Jaynes–Cummings–Hubbard model on the ruby lattice at filling 2

Each site of the infinite ruby lattice (the 3.4.6.4 tiling) holds any number of photons a, and one two-level atom with lowering operator σ, so that n = a†a + σ†σ counts excitations. A site has 2 hexagon bonds and 2 triangle bonds.
H = −Σ_hexagon K_ij − ½ Σ_triangle K_ij + Σ u_i, with K_ij = a_i†a_j + h.c. and u = −100(a†σ + σ†a).
Bound e, the lowest energy per site at mean density ⟨n⟩ = 2.

Bounds and percentage ranges are rounded outwards (lower ends down, upper ends up), and the tail's coefficients down. Gaps and other percentages come from the printed numbers.

Anderson's bound writes H as a sum of overlapping cluster Hamiltonians h, each at least its lowest level. A chemical potential handles the density: replacing u by v = u + 40n shifts e by 80. Each h conserves N = Σ n, so small N can be diagonalized (levels at or near the minimum are rounded down, to certified floors). For the tail of large N, h is bounded by a sum of one-site floors, since ±K_ij ≤ n_i + n_j, and a tangent to the lower polariton, −100√n, gives u ≥ −103 − (2500/103)n.
A hexagon bond has h = −K₁₂ + (1/3)(v₁ + v₂). For N = 0…6 the lowest levels are 0, −20.504, −40.075, −41.984, −42.4891, −41.328, −39.121. For whole n the floor is (437/103)n − 103/3 ≥ 4.1n − 103/3 on each end, so h ≥ 4.1N − 206/3, which is at least −39.9667 from N = 7 on.
A triangle bond has 1/2 times the h of a hexagon bond.
So e ≥ −80 − 42.4891 − 21.2446 ≥ −143.734.

For the star of bonds around a site, let h be 0.48u + 18.8n at the centre, plus the mean of 0.27u + 11n − K over its 2 hexagon neighbours, plus the mean of 0.25u + 9.9n − 0.5K over its 2 triangle neighbours. For N = 0…13 the lowest levels are 0, −29.211, −37.27, −45.27, −52.836, −60.384, −62.221, −62.975, −63.447, −63.705, −63.7064, −63.326, −62.689, −61.858, and none is below −60.854 from there to N = 24. For whole n the floor is 5.6495n − 49.44 ≥ 1.6n − 49.44 on the centre, (355/206)n − 13.905 ≥ 1.6n − 13.905 on each of 2 tips and (858/515)n − 12.875 ≥ 1.6n − 12.875 on each of 2 tips, so h ≥ 1.6N − 103, which is at least −63 from N = 25 on. The stars add up to H with u replaced by u + 39.7n, so e ≥ −79.4 − 63.7064 ≥ −143.107.

Trial states bound e from above. The best Gutzwiller product of one-site states that was found has probabilities P(0), P(1), … ≈ <0.001, 0.179, 0.653, 0.157, 0.011, <0.001, … with |⟨a⟩| = 1.00 and |⟨σ⟩| = 0.36. From its unrounded amplitudes, on-site energy −139.6281 and hopping −3.0036 give e ≤ −142.631. Products of clusters of 2 sites, holding 1/2 of the hexagon bonds, give −142.684. Those of 3 sites, holding 2/3 of the hexagon bonds, give −142.704.

In the table, a cluster's bonds first have equal weights within a class, each with its share of its ends. Then each u, n and bond gets its own weight. The chemical potential is optimized for every entry. Sectors up to the listed N (lower for a row's smaller clusters) are certified one by one, on symmetric states, which hold the lowest level by Perron–Frobenius. A star's rim is the bonds among its tips. An asterisk means that the tail's floor is reached, so a higher N could do better. The stars worked out above go to a higher N than their row, and prove more. Gaps from the reweighted bounds to −142.704 are relative to T = 3.02, the size of the hopping energy in the cluster product.
clusters | sites | N ≤ | states in the largest sector | e ≥ (equal) | e ≥ (reweighted) | gap | seconds
bonds | 2, 2 | 18 | 37 | −143.734 | −143.734 | 34% | 0.2
pairs of adjacent bonds of one class | 3, 3 | 23 | 1082 | −143.366 | −143.330 | 21% | 4
triangles + hexagon bonds | 3, 2 | 11 | 92 | −143.598 | −143.596 | 30% | 0.4
4-rings | 4 | 14 | 1869 | −143.223 | −143.223 | 17% | 0.5
stars | 5 | 22 | 86164 | −157.551* | −143.109* | 13% | 54
stars with their rims | 5 | 22 | 86164 | −146.759* | −143.096* | 13% | 60

For the stars with their rims, leaving the weights of n, of u or of the bonds unoptimized gives −143.292, −143.163 or −143.105. With all weights free, also making equivalent sites agree on every P(n) up to n = 5 gives −143.043. Thus −143.043 ≤ e ≤ −142.704, and the Gutzwiller bound is too high by 2.4% to 14% of T.

With the hopping scaled by s, using reweighted 4-rings:
s | e ≥ | Gutzwiller e ≤
1/4 | −141.540 | −141.421
1/2 | −141.900 | −141.470
3/4 | −142.482 | −141.941
5/4 | −144.057 | −143.421
3/2 | −144.948 | −144.268
2 | −146.826 | −146.062
As e is concave in s, the true hopping energy at s = 1 is at least (−146.826 + 142.704)/1 = −4.122 and at most (−142.704 + 141.9)/0.5 = −1.608.